Exactly solvable pieces for the SU(3) Heisenberg model on a modulated simple cubic lattice, J = (1, 1/2)

SU(3) spins, each with three colours, sit on an infinite simple cubic lattice with a periodic pattern of couplings. Its 3D cell has four sites (A1 to A4), and A3(1,0,0) is A3 shifted by (1,0,0) cells. Each cell's twelve bonds form two symmetry classes:
class 1, J₁ = 1: A1–A2, A1–A3(1,0,0), A1–A4, A2–A3(1,1,0), A2–A4(0,0,−1), A3–A4 (making a connected net)
class 2, J₂ = 1/2: A1–A2(1,0,1), A1–A3(1,1,1), A1–A4(1,1,0), A2–A3, A2–A4(0,1,0), A3–A4(−1,0,−1) (making a connected net)
H = Σ J Pᵢⱼ counts each bond once, and Pᵢⱼ swaps two sites' colours. Bound the ground-state energy per site, e.

Decimal bounds are rounded outwards (lower ones down, upper ones up). Gaps and percentages come from the printed numbers.

Let pₖ be the mean of ⟨P⟩ over class k. The classes have 3/2 and 3/2 bonds per site, so e = (3/2)p₁ + (3/4)p₂. An operator inequality on a small piece, averaged over its symmetry copies, constrains p₁ and p₂ in any state. Minimizing e under such constraints gives a lower bound. A piece's sites are numbered as listed. The sum C of all swaps within a set equals Σ (column − row) over the boxes of its Young diagram, which has at most three rows, and subsets' diagrams combine by the Littlewood–Richardson rule. Diagrams are given by row lengths, in the order of the C terms.

Single bonds allow −1 ≤ p₁, p₂ ≤ 1, so e ≥ −9/4, with the optimum p = (−1, −1).

Stars.
(a) On the four-arm star {A1, A2, A4, A3(1,0,0), A2(1,0,1)}, P₁₂+P₁₃+P₁₄+P₁₅ = C(1…5) − C(2…5) has minimum −2, at [2,2,1] [2,2] (C = −2, 0) and [3,1,1] [3,1] (C = 0, 2), and next −1, at [4,1] [4] (C = 5, 6). Its bonds 1–2, 1–3, 1–4 (class 1) and 1–5 (class 2) give 3p₁ + p₂ ≥ −2, which the last optimum's −4 violates.
(b) On the six-arm star {A1, A2, A4, A3(1,0,0), A2(1,0,1), A4(1,1,0), A3(1,1,1)}, P₁₂+P₁₃+P₁₄+P₁₅+P₁₆+P₁₇ = C(1…7) − C(2…7) has minimum −2, at [3,3,1] [3,3] (C = 1, 3), [4,2,1] [4,2] (C = 3, 5) and [5,1,1] [5,1] (C = 7, 9), and next −1. Its bonds 1–2, 1–3, 1–4 (class 1) and 1–5, 1–6, 1–7 (class 2) give 3p₁ + 3p₂ ≥ −2, which the last optimum's −6 violates.
By (a) and (b), e = (3/8)(3p₁ + p₂) + (1/8)(3p₁ + 3p₂) ≥ −3/4 − 1/4 = −1, now at p = (−2/3, 0).

Complete multipartite pieces.
(c) On the square {A1, A3, A2, A4} (opposite corners first), P₁₃+P₁₄+P₂₃+P₂₄ = C(1…4) − C(3,4) − C(1,2) has minimum −2, at [2,1,1] [2] [1,1] (C = −2, 1, −1) and [2,2] [2] [2] (C = 0, 1, 1), up to swapping like groups of sites, and next 0, for example at [2,1,1] [1,1] [1,1] (C = −2, −1, −1). Its bonds 1–3, 1–4, 2–4 (class 1) and 2–3 (class 2) give 3p₁ + p₂ ≥ −2, which the last optimum's −2 just meets.
They gain nothing, as p = (−2/3, 0) still satisfies both inequalities kept for these pieces. The other is p₁ + 3p₂ ≥ −2, from equal weights on the square {A1, A2(1,0,0), A3(1,0,0), A4(1,1,0)} (opposite corners first).

Trial states give upper bounds.
A group of n sites, antisymmetrized in n colours, has P = −1 inside. Between groups of n and m sites with s colours in common, ⟨P⟩ = s/(nm).
Colour {A1, A2} with 1,2, {A3, A4} with 2,3, {A1(0,0,1), A4(0,0,1)} with 2,3, {A2(0,0,1), A3(1,1,1)} with 1,3, {A1(0,0,2), A2(0,0,2)} with 1,3 and {A3(0,0,2), A4(0,0,2)} with 1,2, and repeat by (1,1,3), (1,0,0) and (0,1,0). Then p₁ = (6 × (−1) + 11 × 1/4 + 1/2)/18 = −11/72 and p₂ = (16 × 1/4 + 2 × 1/2)/18 = 5/18, so e ≤ −1/48 < −0.0208.
Colour {A1, A3, A4} with 1,2,3, {A2, A3(0,0,−1), A4(0,0,−1)} with 1,2,3, {A1(0,0,1), A2(0,0,1), A3(1,1,1)} with 1,2,3 and {A4(0,0,1), A1(0,0,2), A2(0,0,2)} with 1,2,3, and repeat by (1,1,3), (1,0,0) and (0,1,0). Then p₁ = (8 × (−1) + 10 × 1/3)/18 = −7/27 and p₂ = 1/3, so e ≤ −5/36 < −0.1388.
Random colours have e = 3/4, and the second state gains 8/9 on that.

Each row keeps the pieces above it, except in the last column. Gaps run from the exact fractions above to the −5/36 of the second state, relative to that gain.
pieces added | inequalities kept for these pieces (the strongest for each left side) | e ≥ | gap | e ≥ from these and single bonds
single bonds | 4 | −2.2500 | 238% | −2.2500
stars | 7 | −1.0000 | 97% | −1.0000
complete multipartite pieces | 2 | −1.0000 | 97% | −1.1250
The last column also rests on:
  for complete multipartite pieces, e = (15/32)(3p₁ + p₂) + (3/32)(p₁ + 3p₂) ≥ −15/16 − 3/16 = −9/8
Of the inequalities kept in all rows together, five aren't printed above, as no bound in the table needs them.

So −1.0000 ≤ e ≤ −0.1388. The second state leaves slack 14/9 in (a) and 20/9 in (b). Multiplied by 3/8 and 1/8, that is 68% and 32% of the gap of 31/36. With e ≤ −5/36, single bonds and the lettered inequalities force p₁ ≤ 0.408.

With unweighted pieces alone, the bound depends on the number of colours as follows:
colours | inequalities that decide | e ≥
2 | 3p₁ + p₂ ≥ −1 (four-arm star); 3p₁ + 3p₂ ≥ −1 (six-arm star) | −1/2
3 | 3p₁ + p₂ ≥ −2 (four-arm star); 3p₁ + 3p₂ ≥ −2 (six-arm star) | −1
4 | 3p₁ + p₂ ≥ −3 (four-arm star); 3p₁ + 3p₂ ≥ −3 (six-arm star) | −3/2
5 | p₁ ≥ −1 (bond); 3p₁ + 3p₂ ≥ −4 (six-arm star) | −7/4
6 | p₁ ≥ −1 (bond); 3p₁ + 3p₂ ≥ −5 (six-arm star) | −2
8 | p₁ ≥ −1 (bond); p₂ ≥ −1 (bond) | −9/4